Certified correlations of the spin-(½, 3/2, ½) Heisenberg three-leg ladder

Each cell n ∈ ℤ has spins aₙ, bₙ and cₙ of lengths ½, 3/2 and ½ (ħ = 1), and

H = Σₙ [aₙ·aₙ₊₁ + bₙ·bₙ₊₁ + cₙ·cₙ₊₁ + aₙ·bₙ + bₙ·cₙ].

Bound the mean of O = bₙ·bₙ₊₁, averaged over n, in every ground state, and then other correlations.

Bounds, including those on probabilities, are rounded outwards (lower ones down, upper ones up). Widths and probabilities come from the printed bounds.

The spectrum of O runs from −3.75 to 2.25. A matrix-product state of bond dimension χ = 48 has energy at most U = −5.1495 per cell. A ground state of H is a trial state for H + tΣₙO, so if that operator's energy is at least L(t), then t⟨O⟩ ≥ L(t) − U.

For t = −1, that operator is the sum of the translates of

K = a₁·a₂ + c₁·c₂ + 0.5 a₁·b₁ + 0.5 a₂·b₂ + 0.5 b₁·c₁ + 0.5 b₂·c₂.

The lowest sectors of K begin at −2.967 for total spin 0, −2.848 for 1 and −2.485 for 2. The lowest is a root of 4λ³ + 12λ² − 5λ − 16. So ⟨O⟩ ≤ (−2.967 + 5.1495)/(−1) ≤ −2.182.

Averaged over translations, any state's density matrix on the consecutive sites b₁, c₁, a₂, b₂, c₂, a₃, b₃, c₃, a₄ (written b₁…a₄) has equal marginals on its first and last six spins. Minimizing the energy over all such matrices, at round values of t picked with hindsight from the optimization below, gives:

t | L(t) | ⟨O⟩
−2 | −3.881 | ≤ −0.634
−1 | −2.798 | ≤ −2.351
−0.5 | −4.025 | ≤ −2.249
2 | −10.997 | ≥ −2.924
5 | −19.711 | ≥ −2.913
10 | −34.453 | ≥ −2.931

With t optimized for each side, and shown rounded, the interval closes as follows. Each row rests on separate certificates, which are not printed. At infinite t, H drops out, which leaves a bound on O alone, such as an end of its spectrum. Widths are fractions of the operator's spectral range.

best cluster tried of each length, by L(0) | L(0) | best t (lower, upper) | ⟨O⟩ | width | time
a₁…c₂ | −6.188 | ∞, −1.07748 | −3.75 to −2.234 | 25% | 0.2 s
b₁…b₃ | −5.509 | 10.9, −0.987 | −2.977 to −2.293 | 11% | 0.4 s
a₁…b₃ | −5.450 | 7.6, −0.951 | −2.954 to −2.329 | 10% | 1 s
b₁…a₄ | −5.358 | 3.66, −0.89 | −2.910 to −2.358 | 9.2% | 4 s

Without any U, b₁…a₄ allows −3.001 to 2.25; with U = −4.24999 (χ = 1), −2.997 to −1.501; with U = −4.847 (χ = 2), −2.961 to −2.056; with U = −4.983 (χ = 4), −2.944 to −2.185; with U = −5.101 (χ = 8), −2.922 to −2.305.

The same method bounds other means. The last two columns, from the density matrix that gives L(0) and from the trial state, are uncertified.

operator | spectral range | proved on b₁…a₄ | width | at L(0) | trial state
aₙ·aₙ₊₁ | 1 | −0.470 to −0.171 | 30% | −0.351 | −0.332
bₙ·bₙ₊₁ | 6 | −2.910 to −2.358 | 9.2% | −2.723 | −2.579
aₙ·bₙ | 2 | −1.209 to −0.506 | 35% | −0.979 | −0.953
cₙ·aₙ₊₁ | 1 | −0.429 to −0.020 | 41% | −0.229 | −0.221
aₙ·cₙ | 1 | 0.055 to 0.25 | 20% | 0.221 | 0.229
bₙ·aₙ₊₁ | 2 | 0.366 to 0.75 | 19% | 0.701 | 0.683
aₙ·bₙ₊₁ | 2 | 0.382 to 0.75 | 18% | 0.728 | 0.683
cₙ·aₙ₊₂ | 1 | −0.004 to 0.25 | 25% | 0.217 | 0.186
bₙ·aₙ₊₂ | 2 | −1.004 to −0.186 | 41% | −0.695 | −0.593

These averages over n have consequences. The spins bₙ and bₙ₊₁ are entangled for at least some n, as −2.358 < −2.25, the limit for separable states. The spins aₙ and bₙ add up to 1 with mean probability 62.8 to 98.0%. The sign of ⟨cₙ·aₙ₊₂⟩ stays open.